Particular solutions in a convex triangle

The vertices are A(0, 0), B(3, 0) and C(1, 2), anticlockwise. Enclose the lowest eigenvalues of the continuum −∇² with hard walls.

Bounds are rounded outwards (lower ones down, upper ones up), and the relative error ε is rounded up.

In polar coordinates about a corner, with θ = 0 on the next side and continuous across the polygon, write [ν] = J_ν(2.79r) sin νθ. If ν is a multiple of 180°/angle, this vanishes on both adjacent sides. The sum u of the terms below solves −∇²u = 2.79²u exactly, and is fitted to be small on the walls. Every fit starts from an accurate finite-element estimate of the level.

corner | angle | terms | r, θ at (1.2, 0.8) | value there
A | 63.43° | 0.25[2.838] + 0.07[5.675] | 1.442, 33.7° | 0.109
B | 45° | 0.49[4] − 0.06[8] | 1.970, 21.0° | 0.193
C | 71.57° | 1.56[2.515] − 0.23[5.030] + 0.75[7.546] | 1.217, 36.0° | 0.699

side | u at its midpoint, corner by corner | proved bound on its size along the side
AB | 0.006 | 0.026
BC | 0.0065 | 0.0099
CA | 0.0111 | 0.013

On the disc of radius 0.7 about (1.2, 0.8), the angular mean of u is 1.001 J₀(2.79r), whose square integrates to 1.001²π×0.7²(J₀² + J₁²), with J₀ = 0.251 and J₁ = 0.579 at the rim. So ‖u‖ ≥ 0.783. Then ε = (wall maximum)√area/‖u‖ ≤ 0.026√3/0.783 ≤ 0.058, and Moler–Payne puts a level between 2.79²/(1 ± ε), in [7.35, 8.27]. It is λ₁, since finite elements prove λ₂ ≥ 16.4. Longer sums, with the wavenumber refitted, give:

terms | relative error ε | lower | upper | time
8 | 0.036 | 7.53 | 8.10 | 50 ms
16 | 0.0016 | 7.810 | 7.836 | 90 ms
24 | 0.00025 | 7.8209 | 7.8249 | 0.1 s
32 | 9.1×10⁻⁵ | 7.8222 | 7.8237 | 0.1 s
40 | 4.3×10⁻⁵ | 7.82258 | 7.82327 | 0.2 s
48 | 2.5×10⁻⁵ | 7.82272 | 7.82313 | 0.2 s

With one corner left out and all 24 terms placed at the others, ε is 0.00032 without C (ν = 2.515), 9.1×10⁻⁵ without B (ν = 4) and 5.4×10⁻⁵ without A (ν = 2.838).

Higher levels are enclosed in the same way, and numbered by finite-element bounds on their neighbours.

level | the one before ≤ | the next ≥ | ε, 48 terms | enclosure
2 | 7.83 | 19.6 | 6.8×10⁻⁵ | 16.5821 to 16.5844
3 | 16.6 | 27.4 | 0.00012 | 19.8837 to 19.8886
4 | 19.9 | 33.3 | 0.00013 | 27.9375 to 27.9448